Local energies for the spin-1/2 XXZ model on a graph of seven sites and eight bonds

The bonds ⟨ij⟩ are 1–2, 2–3, 2–4, 2–5, 4–6, 4–7, 5–6, 5–7. H = Σ J [SᵢˣSⱼˣ + SᵢʸSⱼʸ + Δ SᵢᶻSⱼᶻ], in the sector whose total Sᶻ is N below its maximum. Enclose the lowest eigenvalue E₀ for
  (a) N = 3; J = 8 on 1–2, 2–3, 4 on 2–4, 2–5 and 16 elsewhere; Δ = 1
  (b) N = 3; J = 4; Δ = 1/2

Bounds are rounded outwards (lower ones down, upper ones up). Percentages come from the rounded numbers as printed.

(a) Turn sites 2, 6 and 7 by π about z, which reverses the sign of the transverse terms (Marshall). No off-diagonal element is positive, so by Perron–Frobenius some ground state is nonnegative and has every symmetry. Up to the site permutations (1 3), (4 5) and (6 7), the amplitudes (with their weights) are ψ₁ on ↓↓↓↑↑↑↑ (1), ψ₂ on ↓↓↑↓↑↑↑ (4), ψ₃ on ↓↓↑↑↑↓↑ (4), ψ₄ on ↓↑↓↓↑↑↑ (2), ψ₅ on ↓↑↓↑↑↓↑ (2), ψ₆ on ↓↑↑↓↓↑↑ (2), ψ₇ on ↓↑↑↓↑↓↑ (8), ψ₈ on ↓↑↑↑↑↓↓ (2), ψ₉ on ↑↓↑↓↓↑↑ (1), ψ₁₀ on ↑↓↑↓↑↓↑ (4), ψ₁₁ on ↑↓↑↑↑↓↓ (1), ψ₁₂ on ↑↑↑↓↓↓↑ (2), ψ₁₃ on ↑↑↑↓↑↓↓ (2). The weight w counts the configurations that share an amplitude. H is symmetric for the squared norm Σ wψ², and ⟨H⟩ = Σ wψ(Hψ)/Σ wψ². On the amplitudes, H acts as
  (Hψ)₁ = 18ψ₁ − 4ψ₄
  (Hψ)₂ = −16ψ₃ − 4ψ₄ − 2ψ₆
  (Hψ)₃ = −16ψ₂ − 2ψ₃ − 4ψ₅ − 4ψ₇
  (Hψ)₄ = −2ψ₁ − 8ψ₂ − 4ψ₄ − 16ψ₅
  (Hψ)₅ = −8ψ₃ − 16ψ₄ − 2ψ₅
  (Hψ)₆ = −4ψ₂ − 18ψ₆ − 32ψ₇ − 4ψ₉
  (Hψ)₇ = −2ψ₃ − 8ψ₆ − 8ψ₈ − 4ψ₁₀
  (Hψ)₈ = −32ψ₇ − 14ψ₈ − 4ψ₁₁
  (Hψ)₉ = −8ψ₆ − 18ψ₉ − 32ψ₁₀
  (Hψ)₁₀ = −8ψ₇ − 8ψ₉ − 4ψ₁₀ − 8ψ₁₁ − 2ψ₁₂
  (Hψ)₁₁ = −8ψ₈ − 32ψ₁₀ − 22ψ₁₁ − 4ψ₁₃
  (Hψ)₁₂ = −4ψ₁₀ + 2ψ₁₂ − 16ψ₁₃
  (Hψ)₁₃ = −2ψ₁₁ − 16ψ₁₂ + 4ψ₁₃
The row sums are 14, −22, −26, −30, −26, −58, −22, −50, −58, −30, −66, −18, −14, so E₀ ≥ −66 (Gershgorin).

For any positive ψ, the lowest level is a weighted average of the entry-by-entry ratios Hψ/ψ, as the overlap of ψ with that nonnegative ground state shows. So the least ratio is a lower bound (Barta), while ⟨H⟩ is an upper bound. ψ = (1, 1, 1, 1, 1, 4, 2, 3, 6, 3, 6, 1, 1) gives Hψ = (14, −28, −30, −30, −26, −164, −70, −130, −236, −126, −256, −26, −24), with ratios of about 14, −28, −30, −30, −26, −41, −35, −43.33, −39.33, −42, −42.67, −26, −24. The least gives E₀ ≥ −130/3 ≥ −43.3334, and ⟨H⟩ = (14 − 112 − 120 − 60 − 52 − 1312 − 1120 − 780 − 1416 − 1512 − 1536 − 52 − 48)/(1 + 4 + 4 + 2 + 2 + 32 + 32 + 18 + 36 + 36 + 36 + 2 + 2) = −2702/69 ≤ −39.1594.

ψ = (1, 1, 1, 1, 1, 8, 4, 7, 13, 7, 15, 2, 2) gives Hψ = (14, −36, −38, −30, −26, −328, −150, −286, −522, −288, −618, −56, −54), with ratios of about 14, −36, −38, −30, −26, −41, −37.5, −40.86, −40.15, −41.14, −41.2, −28, −27. The least gives E₀ ≥ −206/5 = −41.2, and ⟨H⟩ = (14 − 144 − 152 − 60 − 52 − 5248 − 4800 − 4004 − 6786 − 8064 − 9270 − 224 − 216)/(1 + 4 + 4 + 2 + 2 + 128 + 128 + 98 + 169 + 196 + 225 + 8 + 8) ≤ −40.0883.

Hence −41.2 ≤ E₀ ≤ −40.0883, a gap of 6.1% of the trial energy's depth below the best unsymmetrized configuration (at −22). Numerically (uncertified) E₀ ≈ −40.3302, so the lower bound has 78% of the slack.

(b) Now
  (Hψ)₁ = 2ψ₁ − 4ψ₄
  (Hψ)₂ = −4ψ₃ − 2ψ₄ − 2ψ₆
  (Hψ)₃ = −4ψ₂ − ψ₃ − 2ψ₅ − 4ψ₇
  (Hψ)₄ = −2ψ₁ − 4ψ₂ − ψ₄ − 4ψ₅
  (Hψ)₅ = −4ψ₃ − 4ψ₄
  (Hψ)₆ = −4ψ₂ − 3ψ₆ − 8ψ₇ − 2ψ₉
  (Hψ)₇ = −2ψ₃ − 2ψ₆ − 2ψ₈ − 2ψ₁₀
  (Hψ)₈ = −8ψ₇ − ψ₈ − 2ψ₁₁
  (Hψ)₉ = −4ψ₆ − 2ψ₉ − 8ψ₁₀
  (Hψ)₁₀ = −4ψ₇ − 2ψ₉ − ψ₁₀ − 2ψ₁₁ − 2ψ₁₂
  (Hψ)₁₁ = −4ψ₈ − 8ψ₁₀ − 4ψ₁₁ − 4ψ₁₃
  (Hψ)₁₂ = −4ψ₁₀ − 4ψ₁₃
  (Hψ)₁₃ = −2ψ₁₁ − 4ψ₁₂ + ψ₁₃
The row sums are −2, −8, −11, −11, −8, −17, −8, −11, −14, −11, −20, −8, −5, so E₀ ≥ −20.

ψ = (1, 2, 2, 2, 2, 4, 2, 3, 4, 3, 6, 2, 2) gives Hψ = (−6, −20, −22, −20, −16, −44, −24, −31, −48, −35, −68, −20, −18), with ratios of about −6, −10, −11, −10, −8, −11, −12, −10.33, −12, −11.67, −11.33, −10, −9. The least gives E₀ ≥ −12, and ⟨H⟩ = (−6 − 160 − 176 − 80 − 64 − 352 − 384 − 186 − 192 − 420 − 408 − 80 − 72)/(1 + 16 + 16 + 8 + 8 + 32 + 32 + 18 + 16 + 36 + 36 + 8 + 8) = −516/47 ≤ −10.9787.

ψ = (2, 5, 5, 4, 4, 12, 6, 8, 13, 9, 17, 5, 5) gives Hψ = (−12, −52, −57, −44, −36, −130, −68, −90, −146, −103, −192, −56, −49), with ratios of about −6, −10.4, −11.4, −11, −9, −10.83, −11.33, −11.25, −11.23, −11.44, −11.29, −11.2, −9.8. The least gives E₀ ≥ −103/9 ≥ −11.4445, and ⟨H⟩ = (−24 − 1040 − 1140 − 352 − 288 − 3120 − 3264 − 1440 − 1898 − 3708 − 3264 − 560 − 490)/(4 + 100 + 100 + 32 + 32 + 288 + 288 + 128 + 169 + 324 + 289 + 50 + 50) ≤ −11.1046.

Hence −11.4445 ≤ E₀ ≤ −11.1046, a gap of 4.8% of the trial energy's depth below the best unsymmetrized configuration (at −4). Numerically E₀ ≈ −11.1402, so the lower bound has 90% of the slack.